Young-diagram inequalities for an SU(3) strip with four sites, one triangle, one square and one pendant site per cell

For each n ∈ ℤ, the sites aₙ, bₙ, cₙ and dₙ have three states (colours), P swaps two sites, and

H = Σₙ [P(aₙ, bₙ) + P(aₙ, cₙ) + P(cₙ, aₙ₊₁) + P(aₙ, aₙ₊₁) + P(bₙ, bₙ₊₁) + P(cₙ, dₙ)].

Bound the ground-state energy per cell, e, in exact rationals.

Bounds and percentage ranges are rounded outwards (lower ends down, upper ends up), but values after ≈ are rounded to the nearest. The gap and percentages come from the printed bounds.

Averaged over n, let x = ⟨P(aₙ, bₙ)⟩, y = ⟨P(aₙ, cₙ) + P(cₙ, aₙ₊₁)⟩/2, z = ⟨P(aₙ, aₙ₊₁)⟩, u = ⟨P(bₙ, bₙ₊₁)⟩ and v = ⟨P(cₙ, dₙ)⟩, so that e = x + 2y + z + u + v. A block here is two groups of sites, with one coupling inside each and one between them. The sum P(A) of all swaps in a group equals Σ(column − row) over the boxes of its Young diagram, which has at most three rows and is written by row lengths. The swaps across are P(A; B) = P(A ∪ B) − P(A) − P(B), and α⊗β → γ gives the diagrams of A, B and A ∪ B. A block's lowest level, averaged over its images under the lattice's symmetries, is a linear inequality on the means, and a linear program combines these.

Single bonds give x ≥ −1, y ≥ −1, z ≥ −1, u ≥ −1 and v ≥ −1, so e ≥ −1 − 2 − 1 − 1 − 1 = −6. Such blocks of three gain nothing in x, y, z, u and v alone.

Blocks of four sites:
- P(a₁, b₂; b₁, a₂) is least for [11]⊗[2] → [211], at −2 + 1 − 1 = −2, tied with [2]⊗[11] → [211] and [2]⊗[2] → [22], so 2x + z + u ≥ −2 (the last optimum had −4).
- P(b₁, a₂, b₃; b₂) is least for [21]⊗[1] → [211], at −2 − 0 = −2, so x + 2u ≥ −2 (was −3).
- P(a₁, c₁, a₃; a₂) is least for [21]⊗[1] → [211], at −2 − 0 = −2, so y + 2z ≥ −2 (was −3).
- P(a₁, d₁, a₂; c₁) is least for [21]⊗[1] → [211], at −2 − 0 = −2, so 2y + v ≥ −2 (was −3).
Then e = (1/3)(2x + z + u) + (1/3)(x + 2u) + (1/3)(y + 2z) + (5/6)(2y + v) + (1/6)v ≥ −2/3 − 2/3 − 2/3 − 5/3 − 1/6 = −23/6 ≈ −3.8333. An optimal point is x = −1/6, y = −1/2, z = −3/4, u = −11/12, v = −1.

Blocks of five sites:
- P(a₁, c₁, c₂, a₃; a₂) is least for [22]⊗[1] → [221], at −2 − 0 = −2, tied with [31]⊗[1] → [311], so y + z ≥ −1 (was −5/4).
Then e = (1/3)(2x + z + u) + (1/3)(x + 2u) + (2/3)(y + z) + (2/3)(2y + v) + (1/3)v ≥ −2/3 − 2/3 − 2/3 − 4/3 − 1/3 = −11/3 ≈ −3.6667. An optimal point is x = −1/3, y = −1/2, z = −1/2, u = −5/6, v = −1.

Blocks of six sites:
- P(a₁, c₁, b₂, c₂, a₃; a₂) is least for [32]⊗[1] → [321], at 0 − 2 = −2, tied with [41]⊗[1] → [411], so x + 2y + 2z ≥ −2 (was −7/3).
Then e = (1/2)(x + 2y + 2z) + (1/2)(x + 2u) + (1/2)(2y + v) + (1/2)v ≥ −1 − 1 − 1 − 1/2 = −7/2 = −3.5. An optimal point is x = −1/2, y = −1/2, z = −1/4, u = −3/4, v = −1.

Bring in the uncoupled p = ⟨P(aₙ, dₙ) + P(dₙ, aₙ₊₁)⟩/2, which must cancel in the end:
- P(a₁, c₁, d₁, a₂) is least in [211], at −1 − 2 + 1 = −2, so 2y + z + v + 2p ≥ −2.
- 2P(d₁, a₂; c₁) − P(d₁, a₂) is least for [11]⊗[1] → [111], at 2(−3 + 1) − (−1) = −3, tied with [2]⊗[1] → [21], so 2y + 2v − p ≥ −3.
Then e = (4/11)(x + 2y + 2z) + (1/11)(2x + z + u) + (5/11)(x + 2u) + (2/11)(2y + z + v + 2p) + (1/11)(2y + v) + (4/11)(2y + 2v − p) ≥ −8/11 − 2/11 − 10/11 − 4/11 − 2/11 − 12/11 = −38/11 ≈ −3.4545. An optimal point is x = −6/11, y = −6/11, z = −2/11, u = −8/11, v = −10/11, p = 1/11.

Bring in the uncoupled q = ⟨P(aₙ, bₙ₊₁) + P(bₙ, aₙ₊₁)⟩/2, r = ⟨P(aₙ, bₙ₊₂) + P(bₙ, aₙ₊₂)⟩/2 and t = ⟨P(bₙ, bₙ₊₂)⟩, which must cancel in the end:
- 3P(b₁, a₂, a₃; b₂, b₃) + P(b₁, a₂, a₃) + 3P(b₂, b₃) is least for [21]⊗[11] → [221], at 3(−2 − 0 + 1) + 0 + 3×(−1) = −6, tied with [21]⊗[2] → [221] and [3]⊗[11] → [311], so 6x + z + 6u + 7q + r + 3t ≥ −6.
- 3P(b₁, a₂, b₃; b₂) − P(b₁, a₂, b₃) is least for [21]⊗[1] → [211], at 3(−2 − 0) − 0 = −6, tied with [3]⊗[1] → [31], so 3x + 6u − 2q − t ≥ −6.
- −2P(b₁, b₂; a₃) + P(b₁, b₂) is least for [11]⊗[1] → [21], at −2(0 + 1) + (−1) = −3, tied with [2]⊗[1] → [3], so u − 2q − 2r ≥ −3.
Then e = (47/123)(x + 2y + 2z) + (1/246)(2x + z + u) + (5/123)(6x + z + 6u + 7q + r + 3t) + (5/41)(3x + 6u − 2q − t) + (47/246)(2y + z + v + 2p) + (11/246)(2y + v) + (47/123)(2y + 2v − p) + (5/246)(u − 2q − 2r) ≥ −94/123 − 1/123 − 10/41 − 30/41 − 47/123 − 11/123 − 47/41 − 5/82 = −281/82 ≈ −3.4268. An optimal point is x = −47/82, y = −89/164, z = −7/41, u = −28/41, v = −75/82, p = 7/82, q = 29/82, r = 33/41, t = −43/82.

All two-group blocks of up to six among nine consecutive sites (ordered a₁, b₁, c₁, d₁, a₂, …), with 22 unknowns, give e ≥ −3.4268 from 13 inequalities, a separate certificate that is not printed. The uncoupled p, q, r and t were picked with hindsight, by trying subsets of the means in this program's certificate.

From above, take products of antisymmetrized blocks. A swap is −1 inside one, and between blocks its mean is the chance of equal colours. Periods of 1, 2 and 3 cells were searched.
- Single sites, repeated every two cells: give colour 1 to a₁, d₁, b₂, d₂, colour 2 to b₁, c₁, c₂ and colour 3 to a₂. Then x = 0, y = 0, z = 0, u = 0 and v = 0, so e ≤ 0.
- Pairs, repeated every two cells: antisymmetrize a₁b₁ in colours {1, 2}, c₁d₁ in colours {1, 3}, a₂b₂ in colours {2, 3} and c₂d₂ in colours {1, 3}. Then x = −1, y = 1/4, z = 1/4, u = 1/4 and v = −1, so e ≤ −1.
- Up to three sites, repeated every three cells: antisymmetrize a₁c₁a₂ in a singlet, b₁b₂b₃ in a singlet, c₂d₂a₃ in a singlet and c₃d₃ in colours {1, 2}; give colour 1 to d₁. Then x = 1/3, y = (−3×1 + 3×1/3)/6 = −1/3, z = (−1 + 2×1/3)/3 = −1/9, u = (−2×1 + 1/3)/3 = −5/9 and v = (1/3 − 2×1)/3 = −5/9, so e ≤ −14/9 ≈ −1.5556.

Numerically, weighted clusters of 9 sites certify e ≥ −3.018 (0.6 s for the best cluster tried), and a matrix-product state of bond dimension 32 certifies e ≤ −2.483 (4 s). The gap between the rational bounds −3.4268 (from all two-group blocks) and −14/9 is 1.87, about 42% of the best upper bound's depth below the infinite-temperature energy of 2. By the numerical bounds, the rational lower bound's own error is 21 to 51% of that gap.

The matrix-product state has x = −0.198, y = −0.426, z = −0.144, u = −0.542, v = −0.749, p = 0.266, q = 0.482, r = 0.342 and t = 0.140 (uncertified).

With coupling J on the v bonds, e = x + 2y + z + u + Jv. Keep to coupled pairs. Other blocks then matter too:
- 2P(a₁, a₂; c₁) − P(a₁, a₂) is least for [11]⊗[1] → [111], at 2(−3 + 1) − (−1) = −3, tied with [2]⊗[1] → [21], so 4y − z ≥ −3.

J | optimal x, y, z, u, v | e ≥
0 to 1/2 | 0, −4/5, −1/5, −1, −2/5 | −14/5 − (2/5)J
1/2 to 4 | −1/2, −1/2, −1/4, −3/4, −1 | −5/2 − J